Moment hierarchy for a compass-type model on the honeycomb lattice with third-neighbour bonds, K = (−1, −0.3)

Spins 1/2 with Pauli matrices σ = (X, Y, Z) sit on the infinite honeycomb lattice with third-neighbour bonds. Its 2D cell has two sites (A1, A2), and A2(−1,0) is A2 shifted by (−1,0) cells. Each cell's six bonds form two symmetry classes:
class 1, K₁ = −1: x-bond A1–A2; y-bond A1–A2(−1,0); z-bond A1–A2(0,−1) (first neighbours, making a connected net)
class 2, K₂ = −0.3: x-bond A1–A2(−1,−1); y-bond A1–A2(1,−1); z-bond A1–A2(−1,1) (third neighbours, making separate nets)
H = Σ K σᵞᵢσᵞⱼ counts each bond once. Here γ is the bond's own axis. Bound the ground-state energy per site, e.

Bounds and proved ranges are rounded outwards (lower ends down, upper ends up). Gaps and percentages come from the printed numbers.

Let k₁, k₂ be the means of ⟨σᵞσᵞ⟩ over each class. Then e = −1.5 k₁ − 0.45 k₂. A symmetry that permutes the bonds' axes permutes X, Y and Z with them, by a rotation that includes time reversal if the permutation is odd. Squares give a first bound. Products are symmetrized, so that anticommuting strings cancel, and a string outside H is bounded by ±1.
Call A1 site 0 and A2, A2(−1,0), A2(0,−1), A2(−1,−1), A2(1,−1), A2(−1,1) sites 1 to 6, with T₁ = X₀X₁+Y₀Y₂+Z₀Z₃ and T₂ = X₀X₄+Y₀Y₅+Z₀Z₆. For V = −2.2 + T₁ + 0.3 T₂,
  0 ≤ V² = 4.84 − 4.4 T₁ − 1.32 T₂ + T₁² + 0.6 T₁T₂ + 0.09 T₂².
On average T₁ = 3k₁, T₂ = 3k₂, T₁² = 3, T₁T₂ ≤ 3 and T₂² = 3, so −13.2 k₁ − 3.96 k₂ ≥ −9.91.
Multiplying by 5/44 gives e ≥ −1.1262.

Any state bounds e from above. These repeat a unit along the given cell vectors, perhaps with commuting or disjoint gates on top, so that interval arithmetic can evaluate them on the infinite lattice.
optimized unit | repeated by | e ≤
two unentangled spins | (1,0) (0,1) | −0.65 + 10⁻⁶
two spins with 6 commuting gates exp(−iθSᶻSᶻ), one a bond, in local axes | (1,0) (0,1) | −0.8413
one 14-site cluster | (3,−4) (1,1) | −0.8238
one 16-site cluster joined by three 4-site gates | (3,−2) (1,2) | −0.8529

The matrix ⟨P†Q⟩ over any list of operators is positive semidefinite in every state. A ground state averaged over symmetries keeps its energy, so entries can be equated under translations and 12 point operations, and many vanish or coincide by spin symmetries and time reversal. Optimizing over the remaining entries, or moments, is a semidefinite program, whose dual certificate is verified in interval arithmetic. The list is centred on A1, with 1 included, and reach is the sum of an operator's sites' distances from the centre, in bonds. For example, with A1, A2, A2(−1,0), A2(0,−1) as sites 0 to 3, the matrix's real part includes
P \ Q | X₀ | X₁ | iY₀Z₃ | iZ₀Y₂
X₀ | 1 | k₁ | −k₁ | k₁
X₁ | k₁ | 1 | 0 | 0
iY₀Z₃ | −k₁ | 0 | 1 | 0
iZ₀Y₂ | k₁ | 0 | 0 | 1

rung | operators added (how many) | moments | e ≥ | relative gap to −0.8529 | uncertified k₁, k₂ | seconds
1 | X, Y, Z to reach 1 (21); H's own bond strings to reach 1 (6) | 3 | −1.1259 | 32% | 0.58, 0.58 | <0.1
2 | X, Y, Z to reach 5 (453); H's own bond strings to reach 5 (114) | 181 | −1.1259 | 32% | 0.58, 0.58 | 0.2
3 | other Pauli strings on bonds to reach 3 (288) | 274 | −0.9692 | 14% | 0.54, 0.36 | 0.3
4 | products of spins two steps apart to reach 2 (297) | 601 | −0.9546 | 12% | 0.54, 0.33 | 0.4
5 | three-spin products to reach 2 (405) | 1333 | −0.9525 | 12% | 0.53, 0.35 | 1
6 | H's own bond strings to reach 9 (366); other Pauli strings on bonds to reach 5 (912); three-spin products to reach 4 (1701) | 4200 | −0.9396 | 10% | 0.52, 0.36 | 32
Three-spin products live on connected triples.

Starting from rung 5's −0.9525, each group of operators is either dropped or extended by one shell, and the extensions' gains were used to choose rung 6:
operators | e ≥ if dropped | next reach (how many) | moments | e ≥ if extended
X, Y, Z | −0.9700 | 6 (651) | 1794 | −0.9516
H's own bond strings | −0.9546 | 7 (216) | 1532 | −0.9517
other Pauli strings on bonds | −0.9715 | 5 (912) | 1878 | −0.9491
products of spins two steps apart | −0.9652 | not run | – | –
three-spin products | −0.9546 | 3 (1215) | 1637 | −0.9472
Dropping other Pauli strings on bonds costs most, 0.019 or 19% of that rung's gap. Of the extensions that were run, that of three-spin products gains most, 0.0053 or 5.3% of that rung's gap.

Rung 6 raises the −1.1262 worked out above to −0.9396, with a separate certificate that isn't printed. So −0.9396 ≤ e ≤ −0.8529, which is 0.2029 to 0.2896 below the unentangled state's −0.65. Diagonalizing 16 sites with periods (3,−2) (1,2) gives an uncertified −0.8936. Minimizing and maximizing a mean under rung 5 and e ≤ −0.8529 bounds it too.
symmetry-averaged mean | rung 6, uncertified | best trial state | proved range
k₁ | 0.519 | 0.483 | 0.419 to 0.543
k₂ | 0.359 | 0.284 | 0.086 to 0.498

At other values of K₂, rung 5 and a state with commuting gates, its repeating unit and angles chosen afresh for each row, give these bounds, beside the rung's uncertified means:
K₂ | e ≥ | e ≤ | relative gap | k₁ | k₂
−0.9 | −1.3207 | −1.1678 | 13% | 0.47 | 0.45
−0.7 | −1.1877 | −1.0505 | 13% | 0.49 | 0.43
−0.5 | −1.0637 | −0.9407 | 13% | 0.51 | 0.39
−0.1 | −0.8546 | −0.7562 | 13% | 0.54 | 0.30
0.1 | −0.8567 | −0.7562 | 13% | 0.54 | −0.30
0.5 | −1.0637 | −0.9407 | 13% | 0.51 | −0.39